A massless particle in a rounded exponential well in two dimensions: local-energy bounds for a nonlocal operator

In the continuum in two dimensions (ħ = c = 1), H = |p| + V(r), where |p| = √(−∇²) and V = −15(1 + r)e^(−r). Bound the lowest level E for m = 0, |m| = 1 and |m| = 3. Gaps are relative to the binding energy.

Bounds are rounded outwards (lower ones down, upper ones up). Gaps come from the printed numbers.

Dividing out r^|m| turns each sector into the radial problem in D = 2 + 2|m| dimensions. The kernel of |p| is negative off the diagonal, so Barta's inequality survives: E ≥ inf L, with L = V + (|p|ψ)/ψ, for any positive ψ. Take ψ = z^h Q(z), with z = a²/(a² + r²), h = (D + 1)/2 and a polynomial Q. Since z^h is the Poisson kernel, |p| acts on it by a derivative in a, and further derivatives give |p|z^(h+j) = z^h Tⱼ(z)/a, with T₀ = 2hz − 1 and Tⱼ₊₁ = Tⱼ + [Tⱼ/2 − (1 − z)(hTⱼ + zTⱼ′)]/(h + j). For each number of terms, a is chosen anew and linear programs choose Q, which is rounded to integers, and interval arithmetic proves each infimum. The tables show L at a few radii, the Ritz upper bound from the same functions, and the gap between the two bounds.

For m = 0, D = 2, and the recursion starts with T₀ = −1 + 3z, T₁ = −1/3 − 2z + 5z², T₂ = −1/5 − 3z/5 − 3z² + 7z³ and T₃ = −1/7 − 12z/35 − 6z²/7 − 4z³ + 9z⁴.
- a = 0.6 and Q = 1 give L = V + (−5 + 15z)/3 ≥ −12.37, tightest at r ≈ 0.53. This ψ has ⟨|p|⟩ = 5/3 and ⟨V⟩ ≈ −13.593.
- a = 0.8 and Q = 1 + z give L = V + (−20 + 15z + 75z²)/(12Q) ≥ −12.23, tightest at r ≈ 0.43.
- a = 0.8 and Q = 1 + 24z − 9z² give L = V + (−36 − 198z + 735z² − 315z³)/(4Q) ≥ −12.095, tightest at r ≈ 0 and 0.47.
- a = 1 and Q = 1 + z + 56z² − 18z³ give L = V + (−1046 − 2775z − 15495z² + 48720z³ − 17010z⁴)/(105Q) ≥ −12.05, tightest at r ≈ 0 and 0.63.
- a = 1 and Q = 45 − 6z + 1520z² + 2008z³ − 3369z⁴ + 1365z⁵ give L ≥ −12.0298, tightest at r ≈ 0, 0.41 and 0.88.
terms | L(0.08) | L(0.25) | L(0.5) | L(1) | L(2.5) | lower | upper | gap | lower bound's time
1 | −11.71 | −12.01 | −12.36 | −11.38 | −5.70 | −12.37 | −11.926 | 3.7% | 8 ms
2 | −12.09 | −12.16 | −12.21 | −11.20 | −5.68 | −12.23 | −12.015 | 1.8% | 0.2 s
3 | −12.088 | −12.078 | −12.093 | −11.594 | −8.14 | −12.095 | −12.0266 | 0.57% | 0.2 s
4 | −12.043 | −12.025 | −12.040 | −11.957 | −11.385 | −12.05 | −12.0281 | 0.18% | 0.3 s
6 | −12.0275 | −12.0273 | −12.0291 | −12.0286 | −11.839 | −12.0298 | −12.02820 | 0.013% | 0.3 s
With up to eight terms Ritz reaches −12.02820, which leaves a gap of 0.013% of the binding energy, itself about 12.0.

For |m| = 1, D = 4, and the recursion starts with T₀ = −1 + 5z, T₁ = −1/5 − 2z + 7z², T₂ = −3/35 − 3z/7 − 3z² + 9z³ and T₃ = −1/21 − 4z/21 − 2z²/3 − 4z³ + 11z⁴.
- a = 0.8 and Q = 1 give L = V + (−5 + 25z)/4 ≥ −10.43, tightest at r ≈ 0.58. This ψ has ⟨|p|⟩ = 5/2 and ⟨V⟩ ≈ −12.542.
- a = 1 and Q = 1 + 24z give L = V + (−29 − 215z + 840z²)/(5Q) ≥ −10.32, tightest at r ≈ 0.53.
- a = 1.2 and Q = 4 − 21z + 50z² give L = V + (−143 + 1420z − 10395z² + 15750z³)/(42Q) ≥ −10.216, tightest at r ≈ 0 and 0.94.
- a = 1.2 and Q = 3 − 20z + 70z² + 15z³ give L = V + (−200 + 775z − 12600z² + 19950z³ + 5775z⁴)/(42Q) ≥ −10.204, tightest at r ≈ 0 and 0.75.
- a = 1 and Q = 72 − 682z + 3726z² − 3876z³ + 1568z⁴ − 156z⁵ give L ≥ −10.18711, tightest at r ≈ 0.45 and 0.84.
terms | L(0.12) | L(0.3) | L(0.6) | L(1.5) | L(3) | lower | upper | gap | lower bound's time
1 | −10.04 | −10.22 | −10.42 | −8.23 | −3.82 | −10.43 | −10.042 | 3.8% | 5 ms
2 | −10.23 | −10.27 | −10.31 | −8.74 | −5.46 | −10.32 | −10.182 | 1.4% | 0.2 s
3 | −10.201 | −10.176 | −10.190 | −10.010 | −4.19 | −10.216 | −10.1856 | 0.30% | 0.2 s
4 | −10.191 | −10.173 | −10.195 | −10.121 | −7.10 | −10.204 | −10.1858 | 0.18% | 0.3 s
6 | −10.18330 | −10.18515 | −10.18647 | −10.18653 | −6.72 | −10.18711 | −10.18588 | 0.012% | 0.4 s
With up to eight terms Ritz reaches −10.18589, which leaves a gap of 0.012% of the binding energy, itself about 10.2.

For |m| = 3, D = 8, and the recursion starts with T₀ = −1 + 9z, T₁ = −1/9 − 2z + 11z², T₂ = −1/33 − 3z/11 − 3z² + 13z³ and T₃ = −5/429 − 12z/143 − 6z²/13 − 4z³ + 15z⁴.
- a = 1 and Q = 1 give L = V + (−1 + 9z) ≥ −7.65, tightest at r ≈ 0.79. This ψ has ⟨|p|⟩ = 4 and ⟨V⟩ ≈ −11.368.
- a = 1.2 and Q = 1 + 26z + 40z² give L = V + (−2525 − 26685z + 82170z² + 257400z³)/(594Q) ≥ −7.558, tightest at r ≈ 0.85.
- a = 1.2 and Q = 1 − 9z + 81z² − 39z³ give L = V + (−110 + 450z − 17820z² + 66495z³ − 32175z⁴)/(66Q) ≥ −7.498, tightest at r ≈ 0 and 0.93.
- a = 1.2 and Q = 961 − 8766z + 31792z² − 24873z³ + 3414z⁴ + 2387z⁵ give L ≥ −7.45683, tightest at r ≈ 0.58 and 0.95.
- With two terms the search removed under 15% of the error, so no bound is listed.
terms | L(0.15) | L(0.5) | L(1) | L(2) | L(5) | lower | upper | gap | lower bound's time
1 | −7.05 | −7.45 | −7.54 | −5.29 | −1.26 | −7.65 | −7.368 | 3.8% | 10 ms
3 | −7.211 | −7.402 | −7.519 | −5.941 | −3.059 | −7.558 | −7.453 | 1.4% | 0.2 s
4 | −7.466 | −7.421 | −7.494 | −6.787 | −3.212 | −7.498 | −7.4558 | 0.57% | 0.3 s
6 | −7.45007 | −7.45640 | −7.45676 | −7.299 | −0.730 | −7.45683 | −7.455876 | 0.013% | 0.4 s
With up to eight terms Ritz reaches −7.455880, which leaves a gap of 0.013% of the binding energy, itself about 7.46.

The step from m = 0 to |m| = 1 is between 1.8410 and 1.8440.